Raising a lower bound with batches of operators: 6 electrons in 7 orbitals of methylketene with its C3–O bond stretched to 1.55 Å

Methylketene (C₃H₄O, SMILES CC=C=O, with its heavy atoms numbered from the left), with its C3–O bond stretched from 1.17 to 1.55 Å. Its heavy atoms lie in the xy plane. Bond lengths in Å: C2–C3 1.29; C2–H8 1.08. We keep 6 electrons in 7 localized RHF/6-31G* orbitals, and freeze the other 24. Filled in the mean field: 1 = σ(C2–C3), 2 = σ(C2–H8), 3 = πz(C2–C3). Empty: 4 = π*(C3–O), 5 = πz*(C2–C3), 6 = σ*(C2–H8), 7 = σ*(C2–C3).

Let a_p and b_p remove an up and a down electron from orbital p, and E_pq = a_p†a_q + b_p†b_q. Then H = Σ h_pq E_pq + ½ Σ (pq|rs) (E_pq E_rs − δ_qr E_ps) is defined by these rounded integrals, with h_pq = h_qp and (pq|rs) = (qp|rs) = (rs|pq). Any others are set to zero. That can drop small repulsion integrals, apart from their mean field, which we add to h. With that and the rounding, this H is only a model of the active space. Energies are in millihartree.
h11 = −3627, h22 = −3011, h33 = −2715, h44 = −2192, h55 = −2359, h66 = −2078, h77 = −2227, h12 = −125, h14 = −22, h16 = −34, h17 = −123, h24 = 35, h26 = −344, h27 = −84, h35 = −162, h46 = −17, h47 = 19, h67 = −47
(11|11) = 773, (11|22) = 420, (11|33) = 544, (11|44) = 504, (11|55) = 521, (11|66) = 417, (11|77) = 701, (22|22) = 684, (22|33) = 391, (22|44) = 293, (22|55) = 398, (22|66) = 640, (22|77) = 452, (33|33) = 481, (33|44) = 414, (33|55) = 475, (33|66) = 381, (33|77) = 528, (44|44) = 556, (44|55) = 437, (44|66) = 280, (44|77) = 489, (55|55) = 496, (55|66) = 388, (55|77) = 531, (66|66) = 653, (66|77) = 451, (77|77) = 695
(12|12) = 19, (13|13) = 78, (14|14) = 43, (15|15) = 27, (16|16) = 18, (17|17) = 139, (23|23) = 19, (24|24) = 20, (25|25) = 23, (26|26) = 154, (27|27) = 23, (34|34) = 13, (35|35) = 135, (36|36) = 12, (37|37) = 32, (45|45) = 16, (46|46) = 6, (47|47) = 35, (56|56) = 17, (57|57) = 43, (67|67) = 24
(11|12) = −6, (11|16) = −5, (11|17) = −18, (11|24) = 18, (11|26) = 103, (11|27) = 34, (11|35) = −17, (11|46) = −18, (22|12) = 28, (22|14) = 7, (22|16) = 26, (22|17) = 76, (22|24) = −66, (22|26) = 9, (22|35) = 103, (22|46) = −16, (22|47) = −12, (22|67) = 9, (33|24) = 5, (33|26) = 79, (33|27) = 19, (33|46) = −16, (44|12) = −8, (44|16) = −5, (44|17) = −93, (44|24) = 41, (44|26) = 44, (44|27) = 24, (44|35) = −99, (44|46) = −7, (55|17) = −7, (55|24) = 4, (55|26) = 85, (55|27) = 15, (55|35) = −8, (55|46) = −19, (66|12) = 19, (66|14) = 6, (66|16) = 20, (66|17) = 85, (66|24) = −60, (66|26) = −14, (66|27) = −4, (66|35) = 104, (66|46) = −14, (66|47) = −8, (77|16) = −4, (77|17) = 8, (77|24) = 5, (77|26) = 115, (77|27) = 23, (77|35) = 7, (77|46) = −25, (77|67) = −6
(12|14) = 15, (12|16) = 17, (12|17) = 12, (12|24) = −7, (12|26) = 5, (12|27) = 11, (12|35) = 11, (12|47) = −16, (12|67) = 14, (13|15) = −10, (13|23) = 11, (13|25) = 18, (13|36) = 9, (13|56) = 13, (13|57) = 52, (14|16) = 9, (14|24) = −4, (14|26) = −4, (14|27) = −4, (14|47) = −35, (15|23) = 8, (15|25) = 5, (15|36) = 6, (15|37) = 28, (15|56) = 6, (15|57) = −6, (16|17) = 4, (16|24) = −6, (16|27) = 11, (16|35) = 6, (16|47) = −11, (16|67) = 17, (17|24) = −32, (17|26) = 36, (17|27) = −9, (17|35) = 104, (17|46) = −12, (17|67) = −7, (23|25) = 19, (23|36) = 13, (23|37) = 9, (23|45) = −6, (23|56) = 15, (23|57) = 8, (24|27) = 4, (24|35) = −34, (24|46) = 4, (24|47) = 5, (25|34) = −4, (25|36) = 14, (25|37) = 6, (25|56) = 18, (25|57) = 13, (26|27) = 5, (26|35) = 36, (26|46) = −26, (26|67) = −10, (27|35) = −11, (27|67) = 18, (34|45) = −13, (35|46) = −10, (35|67) = −6, (36|37) = 6, (36|56) = 14, (36|57) = 7, (37|56) = 7, (47|67) = −7, (56|57) = 9

E₀ is the lowest energy of this finite-basis H for 6 electrons with total spin 0. ⟨H⟩ is linear in the moments γ_pq = ⟨E_pq⟩ and Γ(pq|rs) = ⟨E_pq E_rs⟩ − δ_qr γ_ps, the spin-free one- and two-electron reduced density matrices (RDMs). As H is real, we can take the state to be real, with γ_pq = γ_qp and Γ(pq|rs) = Γ(rs|pq) = Γ(qp|sr). Minimizing ⟨H⟩ over all values of the moments that meet a chosen set of necessary conditions is a semidefinite program, and gives a lower bound (the variational 2-RDM method, or bootstrap).

Our operators are the excitations E_pq, the triplet excitations M_pq = √6 b_p†a_q, the singlet pairs S_pq = b_q a_p + b_p a_q, the triplet pairs T_pq = √6 a_q a_p, the hole pairs S† and T†, and c_p = √2 a_p and c†. The square roots only clear fractions. Averaging a state over all directions of its spin leaves γ and Γ unchanged, so we always do so, for trial states too. Then γ and Γ determine the averages of our operators' products, through ⟨a_p†a_q⟩ = γ_pq/2, ⟨a_p†b_r†b_s a_q⟩ = [2Γ(pq|rs) + Γ(ps|rq)]/6 and ⟨a_p†a_r†a_s a_q⟩ = [Γ(pq|rs) − Γ(ps|rq)]/6, and the same with a and b exchanged.

The N-representability conditions that we impose are:
- Sum rules, two for the number of electrons and one for the total spin: Σ γ_pp = 6, Σ_r Γ(pq|rr) = 5γ_pq and Σ_r Γ(pr|rq) = −γ_pq.
- The square O†O has ⟨O†O⟩ ≥ 0 for every real combination O of the operators in a chosen basis, so that their moment matrix ⟨A†B⟩ is positive semidefinite. It has a block for each type of operator, and the constant 1 counts as type E. Complete blocks give the P (S, T), Q (S†, T†) and G (E, M) conditions.

For a cubic operator O, the three-body terms cancel in the anticommutator {O†, O} = O†O + OO†, which we take as its square. So ⟨{O†, O}⟩ ≥ 0 is one more condition on the same moments (Erdahl). Cubic operators in the basis get blocks of their own, with entries ⟨{A†, B}⟩. The blocks Ec and Ma hold the products E_pq c_r (spin 1/2) and M_pq a_r (spin 3/2), and if complete they give the T2 condition. Sc and Ta hold S_pq c_r (spin 1/2) and T_pq a_r (spin 3/2), and give T1. Not all are independent, as S_pq c_r + S_qr c_p + S_rp c_q = 0.

This H is small enough to diagonalize, so we do that first. To make a trial state, we take the main kets of the exact lowest state, and optimize and round their amplitudes. This trial state, which we don't normalize, gives an upper bound. In its kets, pq creates the singlet pair a_p†b_q† + a_q†b_p†, and pp creates a_p†b_p†.
ψ = 1000|11 22 33⟩ − 154|11 22 55⟩ − 85|11 33 66⟩ − 44|22 33 77⟩ − 25|17 22 35⟩ + 24|11 24 35⟩ − 24|22 33 44⟩ + 22|13 22 57⟩ + 16|11 23 56⟩ − 15|11 22 77⟩ + 14|11 24 33⟩ + 14|11 55 66⟩ − 13|11 33 44⟩ + 13|17 24 33⟩ − 12|11 22 44⟩ − 11|11 33 55⟩ − 11|22 33 55⟩ + 11|22 55 77⟩ − 10|11 33 46⟩ + 9|11 27 35⟩ − 7|11 33 77⟩ − 6|12 33 44⟩ − 6|12 33 46⟩ + 6|12 33 67⟩ − 6|17 26 33⟩ − 6|22 33 46⟩ − 5|11 22 66⟩ − 5|22 33 66⟩ − 4|11 22 67⟩ + 4|11 25 34⟩ − 4|11 33 67⟩ − 4|12 33 66⟩ − 4|12 33 77⟩ + 4|13 22 56⟩ − 4|17 24 55⟩ + 4|22 44 55⟩ + 4|33 66 77⟩ + 3|11 23 57⟩ + 3|11 24 55⟩ − 3|11 26 35⟩ − 3|11 33 47⟩ − 3|11 35 44⟩ + 3|14 27 33⟩ − 2|11 22 35⟩ − 2|11 35 46⟩ + 2|11 44 55⟩ − 2|13 57 66⟩ − 2|14 22 35⟩ − 2|14 26 33⟩ + 2|17 22 33⟩ + 2|17 26 55⟩ + 2|17 35 66⟩ − 2|22 33 67⟩ − 2|22 35 44⟩ − 2|24 35 77⟩ + 2|33 44 66⟩ − |11 35 67⟩ − |12 35 44⟩ − |12 55 67⟩ + |12 55 77⟩ + |17 24 35⟩ − |17 33 44⟩ − |17 33 46⟩ − |23 56 77⟩
Its energy is U ≈ −11646.025, and its correlation energy, counted from its first ket, is 66. The orbitals hold 1.99, 1.98, 1.94, 0.01, 0.06, 0.02 and 0.01 electrons, each rounded separately. By the gap we mean U minus the lower bound, and by a gain or loss a rise or fall of the lower bound. We also use E₀ to judge our progress and decide when to stop.

We start with every linear and quadratic operator in the basis. The bound is then −11652.54.

For a large molecule, one solve for each operator is too slow, so here we add batches of up to 9. A candidate is an operator or small group that would give its block a negative eigenvalue at the minimizer, and its square is that of the lowest eigenvector. In each round we shortlist up to 80 candidates, by cheap estimates that use ψ. Choices are made before rounding, and ties or very near ties are broken arbitrarily. Gains, losses and computed bounds follow from the rounded gaps, so a very small gain or loss shows as zero. Moments, matrix entries, weights and other diagnostics are each rounded from unrounded values, so they can disagree in the last digits, or show as zero when small. Numbers are computed in floating point unless they are called proved. Proved bounds are rounded outwards, and the windows between them come from the printed numbers, as do percentages. By the minimizer we mean the optimal moments, taken near their analytic centre if they aren't unique.

If a square averages to −v at the minimizer, forcing it up to zero should raise the bound by about kv²/2, where k is its stiffness. A new operator often gains more than that, since it allows other squares too. One extra solve gives the stiffness of every square: 1/k = gᵀ(∇²Φ)⁻¹g, where g is the gradient of that average with respect to the independent moments, and Φ = −μ Σ log det is the interior-point solver's barrier, summed over the blocks and scalar inequalities, at the central path's point with μ = gap/200.

Candidates can overlap, if they push the minimizer the same way. With C_ij = g_iᵀ(∇²Φ)⁻¹g_j, the overlap of two is C_ij/√(C_ii C_jj), and a batch's joint estimate is the maximum of w·v − wᵀCw/2 over weights w ≥ 0. We fill batches in several ways: by violation per operator, by estimate per operator, by whatever adds most to the joint estimate per operator, and by estimate within each of the two most promising blocks, if that gives a full batch that is new. To offset the factors √6, we divide the violations in blocks Ma and Ta by 1.5 before comparing them. We then solve again for each batch and keep the best. The gains of single candidates and pairs are shown only for comparison, and the pairs are mostly those with the lowest and highest overlaps.

The dual solution is a certificate: it writes ⟨H⟩ as the bound plus nonnegative terms, such as weighted squares. A term's slack is its value in ψ, so the slacks add up to the gap and show where the bound, or ψ, falls short. In a tight certificate, an operator's square can therefore have a large weight only if the operator nearly annihilates ψ. A certificate's split into squares isn't unique, so squares that we quote in different places can come from different splits.

Round 1. The gap is 6.51.
Slack in each block or other part of the certificate, leaving out any that rounds to zero: E 3.6, M 0.9, S 0.6, S† 0.5, T 0.9.
Terms with most slack, taking at most one from each block: the square of E22 + 0.99 E66 + 0.83 E35 − 2.3 + … with weight 176 has 0.7; the square of T17 + 0.61 T35 − 0.19 T24 + 0.09 T26 + … with weight 147 has 0.5; the square of M11 + 0.98 M77 + 0.53 M55 + 0.46 M33 + … with weight 39 has 0.39.
The off-diagonal moments that lower the minimizer's energy most, relative to ψ, are Γ(26|26) = −0.186 (−0.168 in ψ; coefficient 154 in ⟨H⟩, counting every term with this moment), Γ(14|14) = −0.09 (−0.05 in ψ; coefficient 43 in ⟨H⟩) and Γ(24|35) = 0.110 (0.085 in ψ; coefficient −68 in ⟨H⟩).
The candidates in any of the batches:
add | lowest eigenvector of the enlarged matrix | eigenvalue −v | eigenvector's square in ψ | k | kv²/2 | gain
E16c2, E76c4 | E16c2 − 0.3 E76c4 | −0.0056 | 0.0061 | 7100 | 0.11 | 0.10
E32c6, E54c6, E56c6 | 0.9 E32c6 + 0.3 E56c6 − 0.2 E54c6 | −0.010 | 0.0039 | 3900 | 0.20 | 0.14
E51c7 | E51c7 | −0.0025 | 0.0032 | 8200 | 0.03 | 0.03
M32a6, M52a6, M54a6, M56a7 | 0.9 M32a6 − 0.4 M52a6 − 0.1 M54a6 + 0.1 M56a7 | −0.0094 | 0.0039 | 2700 | 0.12 | 0.17
M32a6, M54a6 | M32a6 − 0.2 M54a6 | −0.0055 | 0.0056 | 1600 | 0.02 | 0.02
M51a7 | M51a7 | −0.0038 | 0.0036 | 3100 | 0.02 | 0.02
M53a6, M62a6 | M62a6 − 0.2 M53a6 | −0.0033 | 0.0032 | 9700 | 0.05 | 0.05
T24a5, T25a6, T34a6 | 0.9 T25a6 − 0.2 T24a5 − 0.2 T34a6 | −0.0067 | 0.0035 | 5800 | 0.13 | 0.18
Some pairs of them:
one | other | overlap | gain from both
E32c6, E54c6, E56c6 | M53a6, M62a6 | −0.08 | 0.20
E51c7 | M53a6, M62a6 | −0.01 | 0.09
M32a6, M54a6 | T24a5, T25a6, T34a6 | 0.40 | 0.18
M51a7 | T24a5, T25a6, T34a6 | 0.37 | 0.18
The batches:
filled by | candidates | sum of estimates | joint estimate | gain
most violated | E32c6, E54c6, E56c6; E16c2, E76c4; E51c7; M51a7; M32a6, M54a6 | 0.38 | 0.24 | 0.22
highest estimates | E32c6, E54c6, E56c6; E16c2, E76c4; T24a5, T25a6, T34a6; E51c7 | 0.47 | 0.28 | 0.30
best joint estimate | E32c6, E54c6, E56c6; M53a6, M62a6; M32a6, M52a6, M54a6, M56a7 | 0.37 | 0.35 | 0.36
We keep E32c6, E54c6, E56c6, M32a6, M52a6, M53a6, M54a6, M56a7 and M62a6. Since E54c6 takes an electron from the nearly empty π*(C3–O), and its adjoint takes an electron from the nearly empty πz*(C2–C3), both nearly annihilate ψ, and its square averages to only 0.11 there. The new certificate has E54c6 in the square of E32c6 + 0.32 E56c6 − 0.22 E54c6, with weight 25.

Round 2. The gap is 6.15.
The candidates in any of the batches:
add | eigenvector | −v | in ψ | k | kv²/2 | gain
E23c6 | 0.9 E32c6 + 0.3 E56c6 − 0.2 E54c6 − 0.1 E23c6 | −0.0018 | 0.0040 | 16000 | 0.03 | 0.05
E23c6, E36c2 | 0.7 E36c2 − 0.6 E32c6 − 0.3 E56c6 + 0.2 E54c6 + … | −0.0053 | 0.0066 | 3600 | 0.05 | 0.11
E26c6, E44c2, E66c2 | 0.9 E66c2 − 0.5 E44c2 − 0.2 E26c6 | −0.0069 | 0.0071 | 2200 | 0.05 | 0.07
E36c2 | 0.8 E36c2 − 0.5 E32c6 − 0.3 E56c6 + 0.2 E54c6 | −0.0035 | 0.0069 | 3100 | 0.02 | 0.04
E51c7 | E51c7 + 0.06 E32c6 + 0.03 E56c6 + … | −0.0022 | 0.0032 | 8500 | 0.02 | 0.03
M22a3, M42a5, M52a4 | 0.8 M22a3 − 0.4 M52a6 − 0.3 M32a6 + 0.3 M52a4 + … | −0.0076 | 0.0058 | 2500 | 0.07 | 0.09
M22a3, M52a4 | 0.7 M22a3 − 0.5 M32a6 − 0.4 M52a6 + 0.4 M52a4 + … | −0.0055 | 0.0065 | 1900 | 0.03 | 0.03
M23a6 | 0.9 M32a6 − 0.5 M52a6 − 0.1 M54a6 + 0.1 M23a6 + … | −0.0024 | 0.0036 | 11000 | 0.03 | 0.07
M24a6 | M62a6 − 0.2 M53a6 − 0.015 M24a6 | −0.0014 | 0.0026 | 25000 | 0.02 | 0.05
M25a6 | 0.9 M52a6 − 0.5 M32a6 + 0.06 M54a6 − 0.022 M25a6 + … | −0.0023 | 0.0042 | 7700 | 0.02 | 0.06
M35a6 | 0.9 M62a6 − 0.4 M53a6 + 0.04 M35a6 | −0.0019 | 0.0044 | 12000 | 0.02 | 0.04
M42a4 | 0.9 M62a6 + 0.3 M42a4 − 0.2 M53a6 | −0.0016 | 0.0021 | 16000 | 0.02 | 0.04
M65a6 | 0.7 M65a6 − 0.6 M32a6 + 0.3 M52a6 − 0.1 M56a7 + … | −0.0046 | 0.0034 | 3900 | 0.04 | 0.05
S36c2 | S36c2 | −0.0033 | 0.0040 | 3500 | 0.02 | 0.02
T24a5, T25a6, T34a6 | 0.9 T25a6 − 0.4 T24a5 − 0.3 T34a6 | −0.0054 | 0.0048 | 5500 | 0.08 | 0.09
Some pairs of them:
one | other | overlap | gain from both
E23c6, E36c2 | S36c2 | 0.68 | 0.11
E36c2 | S36c2 | 0.71 | 0.04
M23a6 | S36c2 | −0.29 | 0.12
M23a6 | T24a5, T25a6, T34a6 | 0.12 | 0.15
The batches:
filled by | candidates | sum of estimates | joint estimate | gain
most violated | E36c2; S36c2; M65a6; E26c6, E44c2, E66c2; E51c7; M22a3, M52a4 | 0.18 | 0.14 | 0.18
highest estimates | M65a6; M23a6; T24a5, T25a6, T34a6; E23c6, E36c2; M24a6; M35a6 | 0.24 | 0.15 | 0.30
best joint estimate | M65a6; M42a4; E23c6; T24a5, T25a6, T34a6; M25a6; E51c7; M23a6 | 0.24 | 0.21 | 0.36
block Ma only | M65a6; M23a6; M24a6; M22a3, M42a5, M52a4; M35a6; M42a4; M25a6 | 0.22 | 0.16 | 0.33
We keep E23c6, E51c7, M23a6, M25a6, M42a4, M65a6, T24a5, T25a6 and T34a6. Since E23c6 takes an electron from the nearly empty σ*(C2–H8), and its adjoint puts an electron into the nearly full πz(C2–C3), both nearly annihilate ψ, and its square averages to only 0.14 there. The new certificate has E23c6 in the square of E32c6 + 0.78 E51c7 + 0.32 E56c6 − 0.08 E23c6 + …, with weight 27.

Round 3. The gap is 5.79.
The candidates in any of the batches:
add | eigenvector | −v | in ψ | k | kv²/2 | gain
E32c4 | 0.9 E32c6 + 0.3 E56c6 − 0.2 E54c6 + 0.2 E32c4 + … | −0.0012 | 0.0025 | 16000 | 0.01 | 0.03
E34c6 | 0.9 E32c6 + 0.3 E56c6 − 0.2 E54c6 + 0.02 E34c6 + … | −0.0014 | 0.0032 | 19000 | 0.02 | 0.04
E36c7 | E51c7 + 0.07 E32c6 + 0.03 E56c6 + 0.018 E36c7 + … | −0.0012 | 0.0039 | 15000 | 0.01 | 0.02
E52c6 | E52c6 + 0.2 E51c7 + 0.2 E32c6 − 0.07 E54c6 + … | −0.0022 | 0.0043 | 3600 | 0.01 | 0.01
M11a3, M43a4, M53a5 | 0.7 M11a3 + 0.6 M53a5 − 0.3 M65a6 + 0.3 M43a4 + … | −0.0057 | 0.0038 | 3000 | 0.05 | 0.09
M11a3, M53a5 | 0.7 M11a3 + 0.5 M53a5 − 0.4 M65a6 − 0.2 M52a6 + … | −0.0039 | 0.0039 | 2800 | 0.02 | 0.05
M22a4 | 0.7 M22a4 + 0.6 M62a6 + 0.3 M42a4 − 0.1 M53a6 | −0.0016 | 0.0038 | 9800 | 0.01 | 0.02
M22a6 | 0.9 M62a6 + 0.2 M22a6 + 0.2 M42a4 − 0.2 M53a6 | −0.00056 | 0.0022 | 58000 | 0.01 | 0.03
M24a6 | M62a6 − 0.2 M53a6 + 0.1 M42a4 − 0.013 M24a6 | −0.00086 | 0.0021 | 47000 | 0.02 | 0.04
M34a6 | 0.9 M52a6 + 0.4 M32a6 − 0.2 M65a6 + 0.04 M34a6 + … | −0.0057 | 0.0031 | 3200 | 0.05 | 0.05
M35a6 | 0.9 M62a6 − 0.3 M53a6 + 0.2 M42a4 + 0.03 M35a6 | −0.0010 | 0.0026 | 31000 | 0.02 | 0.03
M41a6 | M62a6 − 0.2 M53a6 + 0.2 M42a4 + 0.1 M41a6 | −0.0011 | 0.0023 | 35000 | 0.02 | 0.05
M63a6 | 0.7 M65a6 − 0.5 M32a6 + 0.5 M63a6 + 0.2 M52a6 + … | −0.0020 | 0.0036 | 3500 | 0.01 | 0.00
T12a3, T14a5, T34a7 | 0.9 T14a5 + 0.3 T34a7 + 0.09 T25a6 + 0.08 T24a5 + … | −0.0045 | 0.0055 | 6700 | 0.07 | 0.07
T13a4, T23a6, T23a7, T45a6 | 0.8 T23a6 − 0.4 T25a6 − 0.3 T13a4 + 0.2 T24a5 + … | −0.0058 | 0.0029 | 6900 | 0.12 | 0.16
T15a7 | 0.9 T25a6 − 0.3 T24a5 − 0.3 T15a7 − 0.2 T34a6 | −0.00039 | 0.0044 | 18000 | <0.01 | 0.01
T36a7 | 0.9 T25a6 − 0.3 T24a5 − 0.3 T34a6 + 0.04 T36a7 | −0.00027 | 0.0039 | 17000 | <0.01 | 0.00
T45a6 | 0.9 T25a6 − 0.3 T24a5 − 0.3 T34a6 + 0.019 T45a6 | −0.0020 | 0.0032 | 14000 | 0.03 | 0.05
Some pairs of them:
one | other | overlap | gain from both
E52c6 | T45a6 | −0.22 | 0.07
M22a4 | T36a7 | −0.03 | 0.03
T15a7 | T36a7 | 0.87 | 0.01
T36a7 | T45a6 | 0.79 | 0.06
The batches:
filled by | candidates | sum of estimates | joint estimate | gain
most violated | M34a6; E52c6; E34c6; M63a6; T45a6; M11a3, M53a5; E32c4; E36c7 | 0.16 | 0.13 | 0.31
highest estimates | M34a6; T13a4, T23a6, T23a7, T45a6; T12a3, T14a5, T34a7; E34c6 | 0.26 | 0.20 | 0.29
best joint estimate | M34a6; T45a6; T12a3, T14a5, T34a7; M41a6; M22a4; E34c6; E36c7 | 0.21 | 0.21 | 0.31
block Ma only | M34a6; M41a6; M24a6; M35a6; M11a3, M43a4, M53a5; M22a4; M22a6 | 0.18 | 0.14 | 0.36
block Ta only | T13a4, T23a6, T23a7, T45a6; T12a3, T14a5, T34a7; T15a7; T36a7 | 0.19 | 0.13 | 0.25
We keep M11a3, M22a4, M22a6, M24a6, M34a6, M35a6, M41a6, M43a4 and M53a5. The new certificate has M24a6 in the square of M62a6 + 0.29 M42a4 + 0.28 M22a4 − 0.009 M24a6 + …, with weight 69.

Round 4. The gap is 5.43.
The candidates in any of the batches:
add | eigenvector | −v | in ψ | k | kv²/2 | gain
E34c6 | 0.9 E32c6 + 0.3 E56c6 − 0.2 E54c6 + 0.021 E34c6 + … | −0.0017 | 0.0034 | 15000 | 0.02 | 0.05
E45c6 | 0.9 E32c6 + 0.3 E56c6 + 0.2 E45c6 − 0.2 E54c6 + … | −0.0015 | 0.0039 | 7400 | 0.01 | 0.03
M11a2 | 0.9 M62a6 + 0.3 M42a4 + 0.3 M22a4 + 0.2 M11a2 + … | −0.00079 | 0.0021 | 32000 | 0.01 | 0.03
M11a2, M31a3, M71a7 | 0.6 M62a6 − 0.5 M71a7 + 0.4 M31a3 + 0.4 M11a2 + … | −0.0028 | 0.0036 | 9100 | 0.04 | 0.07
M15a6 | 0.6 M52a6 − 0.5 M11a3 − 0.5 M53a5 − 0.012 M15a6 + … | −0.00084 | 0.0041 | 19000 | 0.01 | 0.03
M22a3 | 0.7 M32a6 − 0.6 M22a3 + 0.3 M43a4 − 0.2 M11a3 + … | −0.0031 | 0.0033 | 1800 | 0.01 | 0.01
M32a5 | 0.8 M22a4 − 0.5 M22a6 + 0.1 M42a4 + 0.1 M32a5 + … | −0.0020 | 0.0039 | 13000 | 0.03 | 0.04
M42a6 | M42a6 + 0.2 M22a6 − 0.2 M22a4 − 0.1 M62a6 + … | −0.0035 | 0.0030 | 5500 | 0.03 | 0.07
M51a7 | 0.9 M51a7 − 0.3 M11a3 − 0.3 M52a6 + 0.1 M53a5 + … | −0.0042 | 0.0019 | 7000 | 0.06 | 0.13
M52a7 | 0.9 M52a6 − 0.3 M65a6 + 0.2 M52a7 + 0.1 M53a5 + … | −0.0010 | 0.0032 | 9000 | <0.01 | 0.02
M63a6 | 0.6 M32a6 − 0.5 M63a6 − 0.4 M11a3 − 0.3 M53a5 + … | −0.0034 | 0.0030 | 3000 | 0.02 | 0.03
M71a5 | 0.9 M11a3 + 0.2 M43a4 + 0.2 M71a5 − 0.1 M52a6 + … | −0.0018 | 0.0041 | 13000 | 0.02 | 0.05
M73a7 | 0.9 M11a3 − 0.4 M73a7 + 0.2 M43a4 − 0.06 M32a6 + … | −0.0020 | 0.0021 | 16000 | 0.03 | 0.06
S44c1, S77c1 | 0.9 S77c1 − 0.5 S44c1 | −0.0031 | 0.0090 | 3500 | 0.02 | 0.03
T45a6 | 0.9 T25a6 − 0.3 T24a5 − 0.2 T34a6 + 0.021 T45a6 | −0.0024 | 0.0033 | 14000 | 0.04 | 0.08
Some pairs of them:
one | other | overlap | gain from both
E34c6 | M73a7 | −0.05 | 0.11
M15a6 | M51a7 | −0.32 | 0.19
M22a3 | M63a6 | 0.87 | 0.07
M71a5 | M73a7 | 0.80 | 0.06
The batches:
filled by | candidates | sum of estimates | joint estimate | gain
most violated | M51a7; M42a6; M63a6; M22a3; E34c6; T45a6; S44c1, S77c1; E45c6 | 0.21 | 0.14 | 0.32
highest estimates | M51a7; T45a6; M42a6; M73a7; M32a5; E34c6; M71a5; M63a6; M11a2 | 0.26 | 0.16 | 0.37
best joint estimate | M51a7; T45a6; M15a6; M42a6; M32a5; M11a2, M31a3, M71a7; M52a7 | 0.21 | 0.20 | 0.39
block Ma only | M51a7; M42a6; M73a7; M32a5; M71a5; M63a6; M11a2, M31a3, M71a7 | 0.23 | 0.16 | 0.35
We keep M11a2, M15a6, M31a3, M32a5, M42a6, M51a7, M52a7, M71a7 and T45a6.

Round 5. The gap is 5.04.
The candidates in any of the batches:
add | eigenvector | −v | in ψ | k | kv²/2 | gain
E34c6 | 0.9 E32c6 + 0.3 E56c6 − 0.2 E54c6 + 0.017 E34c6 + … | −0.0012 | 0.0031 | 7500 | 0.01 | 0.02
M11a5, M75a7 | 0.8 M75a7 − 0.4 M11a5 + 0.3 M32a6 + 0.2 M53a5 + … | −0.0024 | 0.0031 | 11000 | 0.03 | 0.06
M12a6, M66a7, M74a6 | 0.7 M12a6 − 0.5 M62a6 + 0.4 M66a7 − 0.4 M74a6 + … | −0.0027 | 0.0044 | 5900 | 0.02 | 0.04
M22a3 | 0.7 M32a6 − 0.5 M22a3 + 0.3 M43a4 − 0.1 M52a6 + … | −0.0030 | 0.0031 | 1900 | 0.01 | 0.02
M22a7, M23a5, M51a5 | 0.5 M71a7 − 0.5 M22a4 − 0.4 M23a5 + 0.3 M22a6 + … | −0.0035 | 0.0037 | 10000 | 0.06 | 0.15
M31a2 | 0.9 M51a7 − 0.3 M11a3 + 0.2 M32a6 − 0.1 M31a2 + … | −0.0022 | 0.0024 | 12000 | 0.03 | 0.06
M62a4 | 0.7 M42a6 + 0.5 M42a4 + 0.4 M62a4 − 0.3 M62a6 + … | −0.0020 | 0.0017 | 3200 | 0.01 | 0.03
M62a5 | 0.6 M53a5 − 0.6 M52a6 + 0.4 M11a3 − 0.09 M62a5 + … | −0.0012 | 0.0024 | 43000 | 0.03 | 0.07
M63a6 | 0.8 M32a6 − 0.5 M63a6 − 0.2 M65a6 − 0.2 M52a6 + … | −0.0027 | 0.0037 | 1800 | 0.01 | 0.01
M72a5 | 0.9 M52a6 − 0.2 M32a6 − 0.2 M53a5 + 0.09 M72a5 + … | −0.0011 | 0.0028 | 22000 | 0.01 | 0.05
M73a5 | 0.6 M62a6 − 0.6 M73a5 − 0.4 M71a7 − 0.1 M53a6 + … | −0.0013 | 0.0017 | 20000 | 0.02 | 0.04
S11c7, S12c7, S26c1, S27c1 | 0.6 S27c1 − 0.5 S11c7 + 0.5 S26c1 − 0.3 S12c7 | −0.0049 | 0.0042 | 3300 | 0.04 | 0.05
Some pairs of them:
one | other | overlap | gain from both
M12a6, M66a7, M74a6 | M63a6 | −0.13 | 0.05
M22a3 | M63a6 | 0.94 | 0.04
M62a4 | M63a6 | 0.05 | 0.04
M72a5 | M73a5 | 0.47 | 0.06
The batches:
filled by | candidates | sum of estimates | joint estimate | gain
most violated | M22a3; M63a6; M31a2; M62a4; S11c7, S12c7, S26c1, S27c1; E34c6 | 0.11 | 0.07 | 0.16
highest estimates | M62a5; M31a2; M22a7, M23a5, M51a5; M73a5; M11a5, M75a7; M72a5 | 0.18 | 0.15 | 0.38
best joint estimate | M62a5; M31a2; M22a7, M23a5, M51a5; M73a5; M12a6, M66a7, M74a6 | 0.16 | 0.16 | 0.40
We keep M12a6, M22a7, M23a5, M31a2, M51a5, M62a5, M66a7, M73a5 and M74a6. The new certificate has M62a5 in the square of M52a6 − 0.92 M53a5 − 0.63 M11a3 + 0.12 M62a5 + …, with weight 31, and its cross terms with M62a5 supply 13 of the coefficient 30 of Γ(23|56) in ⟨H⟩.

Round 6. The gap is 4.64.
Slack by part: E 2.15, M 0.30, S 0.42, S† 0.36, T 0.38, Ec 0.02, Ma 0.93, Ta 0.08.
Terms with most slack: the square of E17 + 0.99 E35 + 0.94 E66 − 2.33 + … with weight 146 has 0.6; the square of T17 + 0.74 T26 + 0.63 T35 − 0.33 T24 + … with weight 85 has 0.26.
The candidates in any of the batches:
add | eigenvector | −v | in ψ | k | kv²/2 | gain
E32c4 | 0.9 E32c6 + 0.3 E56c6 − 0.2 E54c6 + 0.2 E32c4 + … | −0.0011 | 0.0024 | 4700 | <0.01 | 0.01
E34c6 | 0.9 E32c6 + 0.3 E56c6 − 0.2 E54c6 + 0.018 E34c6 + … | −0.0012 | 0.0031 | 4800 | <0.01 | 0.01
E45c6 | 0.9 E32c6 + 0.3 E56c6 − 0.2 E54c6 + 0.2 E45c6 + … | −0.0010 | 0.0037 | 4200 | <0.01 | 0.01
M14a6 | 0.7 M12a6 − 0.4 M74a6 + 0.4 M66a7 + 0.021 M14a6 + … | −0.0017 | 0.0057 | 15000 | 0.02 | 0.04
M21a2, M42a7, M72a6 | 0.5 M72a6 + 0.5 M21a2 + 0.3 M42a7 − 0.3 M71a7 + … | −0.0033 | 0.0036 | 8100 | 0.04 | 0.08
M22a3 | 0.8 M32a6 − 0.5 M22a3 + 0.3 M43a4 + 0.1 M51a7 + … | −0.0017 | 0.0030 | 2100 | <0.01 | 0.01
M41a2 | 0.7 M12a6 + 0.4 M66a7 − 0.4 M74a6 + 0.017 M41a2 + … | −0.0013 | 0.0063 | 20000 | 0.02 | 0.05
M42a3 | 0.6 M32a6 + 0.5 M53a5 − 0.4 M52a6 + 0.011 M42a3 + … | −0.00052 | 0.0030 | 47000 | 0.01 | 0.03
M46a7 | 0.6 M12a6 − 0.5 M74a6 + 0.5 M66a7 + 0.3 M46a7 + … | −0.0013 | 0.0047 | 13000 | 0.01 | 0.03
M52a5 | 0.8 M42a4 + 0.3 M52a5 + 0.2 M11a2 − 0.2 M12a6 + … | −0.0018 | 0.0033 | 2600 | <0.01 | 0.02
M55a6 | 0.7 M62a6 + 0.3 M22a6 − 0.3 M71a7 − 0.2 M55a6 + … | −0.0011 | 0.0024 | 15000 | 0.01 | 0.02
M61a6 | 0.6 M71a7 + 0.4 M61a6 + 0.3 M12a6 − 0.3 M22a4 + … | −0.00092 | 0.0027 | 26000 | 0.01 | 0.04
M62a4 | 0.7 M42a4 + 0.5 M42a6 + 0.4 M62a4 − 0.3 M62a6 + … | −0.0016 | 0.0014 | 2400 | <0.01 | 0.02
M62a7 | 0.8 M71a7 − 0.4 M62a6 − 0.2 M11a2 − 0.1 M62a7 + … | −0.0012 | 0.0023 | 56000 | 0.04 | 0.09
M63a6 | 0.7 M32a6 − 0.6 M63a6 + 0.2 M53a5 − 0.2 M65a6 + … | −0.0023 | 0.0031 | 1500 | <0.01 | 0.01
M64a6 | 0.6 M22a4 − 0.5 M22a6 + 0.3 M64a6 − 0.2 M42a6 + … | −0.00076 | 0.0031 | 30000 | 0.01 | 0.04
M72a7 | 0.5 M42a4 + 0.5 M42a6 − 0.4 M72a7 + 0.4 M11a2 + … | −0.0023 | 0.0030 | 4700 | 0.01 | 0.05
S26c7, S44c1, S46c1, S77c1 | 0.8 S77c1 − 0.4 S26c7 − 0.3 S44c1 − 0.3 S46c1 | −0.0033 | 0.0063 | 5300 | 0.03 | 0.05
Some pairs of them:
one | other | overlap | gain from both
E32c4 | E34c6 | 0.94 | 0.02
E34c6 | M21a2, M42a7, M72a6 | −0.19 | 0.10
M21a2, M42a7, M72a6 | M62a7 | 0.19 | 0.16
M22a3 | M63a6 | 0.88 | 0.02
The batches:
filled by | candidates | sum of estimates | joint estimate | gain
most violated | M72a7; M63a6; E34c6; M52a5; M22a3; M14a6; M62a4; E32c4; E45c6 | 0.03 | 0.04 | 0.18
highest estimates | M62a7; M14a6; M41a2; M21a2, M42a7, M72a6; M72a7; M61a6; M46a7 | 0.15 | 0.09 | 0.38
best joint estimate | M62a7; M14a6; S26c7, S44c1, S46c1, S77c1; M42a3; M55a6; M64a6 | 0.12 | 0.12 | 0.27
We keep M14a6, M21a2, M41a2, M42a7, M46a7, M61a6, M62a7, M72a6 and M72a7.

Round 7. The gap is 4.26.
The candidates in any of the batches:
add | eigenvector | −v | in ψ | k | kv²/2 | gain
M12a4 | 0.5 M12a6 − 0.5 M22a4 − 0.3 M74a6 + 0.2 M12a4 + … | −0.0014 | 0.0045 | 15000 | 0.01 | 0.06
M21a6 | 0.7 M12a6 − 0.4 M74a6 + 0.3 M46a7 + 0.2 M21a6 + … | −0.0013 | 0.0048 | 18000 | 0.02 | 0.06
M22a3 | 0.8 M32a6 − 0.5 M22a3 + 0.3 M43a4 + 0.2 M53a5 + … | −0.0033 | 0.0032 | 2500 | 0.01 | 0.03
M31a7 | 0.8 M51a7 − 0.5 M11a3 − 0.4 M31a7 − 0.1 M52a6 + … | −0.0011 | 0.0026 | 19000 | 0.01 | 0.04
M32a3 | 0.5 M42a6 + 0.4 M32a3 + 0.3 M62a6 + 0.3 M22a4 + … | −0.0023 | 0.0030 | 5300 | 0.01 | 0.03
M32a3, M41a7, M62a4 | 0.6 M42a6 + 0.4 M62a4 + 0.3 M32a3 + 0.3 M22a4 + … | −0.0038 | 0.0029 | 4700 | 0.03 | 0.11
M52a5 | 0.5 M42a6 − 0.4 M42a4 − 0.4 M52a5 + 0.3 M22a4 + … | −0.0024 | 0.0032 | 6100 | 0.02 | 0.03
M53a7 | 0.5 M73a5 − 0.5 M61a6 + 0.3 M12a6 + 0.1 M53a7 + … | −0.00085 | 0.0035 | 25000 | 0.01 | 0.03
M55a6 | 0.6 M62a6 + 0.5 M42a6 − 0.3 M73a5 − 0.2 M55a6 + … | −0.0014 | 0.0026 | 8700 | 0.01 | 0.03
M62a4 | 0.5 M62a4 − 0.5 M62a6 + 0.4 M42a4 + 0.4 M42a6 + … | −0.0021 | 0.0019 | 3800 | 0.01 | 0.04
M63a5 | 0.5 M61a6 + 0.5 M63a5 + 0.3 M72a6 + 0.3 M73a5 + … | −0.0015 | 0.0033 | 8100 | 0.01 | 0.03
M63a6 | 0.7 M63a6 − 0.7 M32a6 − 0.1 M53a5 + 0.1 M54a6 + … | −0.0050 | 0.0030 | 1600 | 0.02 | 0.03
M72a4 | 0.6 M72a4 + 0.4 M42a7 + 0.4 M21a2 + 0.3 M73a5 + … | −0.0016 | 0.0030 | 6000 | 0.01 | 0.03
M72a5 | 0.8 M52a6 − 0.4 M53a5 − 0.3 M32a6 + 0.06 M72a5 + … | −0.00047 | 0.0022 | 76000 | 0.01 | 0.03
Some pairs of them:
one | other | overlap | gain from both
M22a3 | M63a6 | 0.93 | 0.03
M32a3 | M52a5 | 0.91 | 0.03
M62a4 | M63a5 | −0.15 | 0.08
M62a4 | M63a6 | 0.07 | 0.06
The batches:
filled by | candidates | sum of estimates | joint estimate | gain
most violated | M63a6; M22a3; M52a5; M32a3; M62a4; M72a4; M63a5; M12a4; M55a6 | 0.11 | 0.06 | 0.25
highest estimates | M63a6; M52a5; M21a6; M12a4; M32a3; M22a3; M31a7; M63a5; M53a7 | 0.12 | 0.07 | 0.25
best joint estimate | M63a6; M12a4; M52a5; M31a7; M21a6; M72a5; M32a3, M41a7, M62a4 | 0.12 | 0.09 | 0.32
We keep M12a4, M21a6, M31a7, M32a3, M41a7, M52a5, M62a4, M63a6 and M72a5.

Round 8. The gap is 3.94.
The candidates in any of the batches:
add | eigenvector | −v | in ψ | k | kv²/2 | gain
M11a7, M21a4, M21a7, M55a7 | 0.6 M11a7 − 0.5 M21a7 − 0.4 M22a7 − 0.2 M23a5 + … | −0.0037 | 0.0034 | 5300 | 0.04 | 0.08
M11a7, M21a7, M55a7 | 0.7 M11a7 − 0.6 M21a7 − 0.3 M55a7 − 0.3 M23a5 + … | −0.0029 | 0.0034 | 5500 | 0.02 | 0.06
M33a5 | 0.5 M53a5 − 0.4 M52a6 + 0.4 M11a3 − 0.3 M33a5 + … | −0.00060 | 0.0024 | 26000 | <0.01 | 0.02
M36a7 | 0.6 M52a6 + 0.5 M51a7 − 0.5 M63a6 − 0.015 M36a7 + … | −0.0012 | 0.0020 | 20000 | 0.01 | 0.04
M42a3 | 0.7 M32a6 − 0.6 M52a6 + 0.3 M53a5 + 0.008 M42a3 + … | −0.00031 | 0.0028 | 74000 | <0.01 | 0.02
M43a5 | 0.5 M43a5 + 0.3 M21a2 + 0.3 M11a2 − 0.3 M71a7 + … | −0.0018 | 0.0035 | 6900 | 0.01 | 0.04
M44a6 | 0.6 M22a6 + 0.4 M44a6 − 0.3 M12a6 + 0.3 M42a6 + … | −0.00092 | 0.0020 | 12000 | 0.01 | 0.02
M61a4 | 0.5 M61a4 − 0.5 M62a4 + 0.4 M61a6 − 0.3 M42a6 + … | −0.0014 | 0.0023 | 4800 | <0.01 | 0.01
M63a5 | 0.5 M61a6 + 0.5 M63a5 + 0.3 M72a6 − 0.3 M71a7 + … | −0.0012 | 0.0033 | 12000 | 0.01 | 0.03
M71a4, M72a4 | 0.6 M72a4 − 0.4 M71a4 − 0.3 M71a7 + 0.3 M42a7 + … | −0.0029 | 0.0026 | 3600 | 0.02 | 0.04
Some pairs of them:
one | other | overlap | gain from both
M11a7, M21a7, M55a7 | M71a4, M72a4 | 0.35 | 0.09
M36a7 | M71a4, M72a4 | 0.07 | 0.08
M61a4 | M63a5 | −0.14 | 0.04
M61a4 | M71a4, M72a4 | 0.47 | 0.05
The batches:
filled by | candidates | sum of estimates | joint estimate | gain
most violated | M43a5; M71a4, M72a4; M61a4; M63a5; M36a7; M11a7, M21a7, M55a7 | 0.07 | 0.05 | 0.18
highest estimates | M36a7; M43a5; M11a7, M21a4, M21a7, M55a7; M63a5; M71a4, M72a4 | 0.09 | 0.06 | 0.19
best joint estimate | M36a7; M43a5; M11a7, M21a4, M21a7, M55a7; M44a6; M33a5; M42a3 | 0.07 | 0.07 | 0.21
We keep M11a7, M21a4, M21a7, M33a5, M36a7, M42a3, M43a5, M44a6 and M55a7.

With 72 operators added, the bound is −11649.76 and the gap is 3.73. We stop here to keep the program small.

Gains from completing one block: Ma → 1.39; Sc → 1.75; Ta → 0.10.
Completing every cubic block would leave a gap of 0.369.

The sum-of-squares certificate for the conditions that we chose, rounded to rational numbers and verified in exact arithmetic, proves E₀ ≥ −11649.76. These are some of its main squares:
weight | operator | slack
543 | E17 + 0.24 E66 + 0.23 E22 − 0.84 + … | 0.26
167 | E35 + 0.54 E22 + 0.53 E66 − 1.7 + … | 0.36
286 | M62a6 + 0.85 M72a7 + 0.84 M52a5 + 0.83 M42a4 + … | 0.03
68 | M11a2 − 0.88 M71a7 − 0.85 M32a3 − 0.78 M52a5 + … | 0.18
54 | M52a6 − 0.48 M53a5 − 0.46 M11a3 − 0.44 M32a6 + … | 0.20
36 | M12a6 − 0.64 M74a6 + 0.38 M46a7 + 0.28 M66a7 + … | 0.29
The sum E22 + E66 counts the electrons in σ(C2–H8) and σ*(C2–H8) together, and that number fluctuates much less than its parts: its variance is 0.0053 in ψ, against 0.031 for E66 alone.
The sum E22 + E66 counts the electrons in σ(C2–H8) and σ*(C2–H8) together, and that number fluctuates much less than its parts: its variance is 0.0053 in ψ, against 0.036 for E22 alone.

With the trial state, we have proved −11649.76 ≤ E₀ ≤ −11646.02, a window of 3.74, or 5.7% of ψ's correlation energy. Our earlier diagonalization gave E₀ ≈ −11646.25, so the lower bound is off by 3.51 and the upper by 0.23.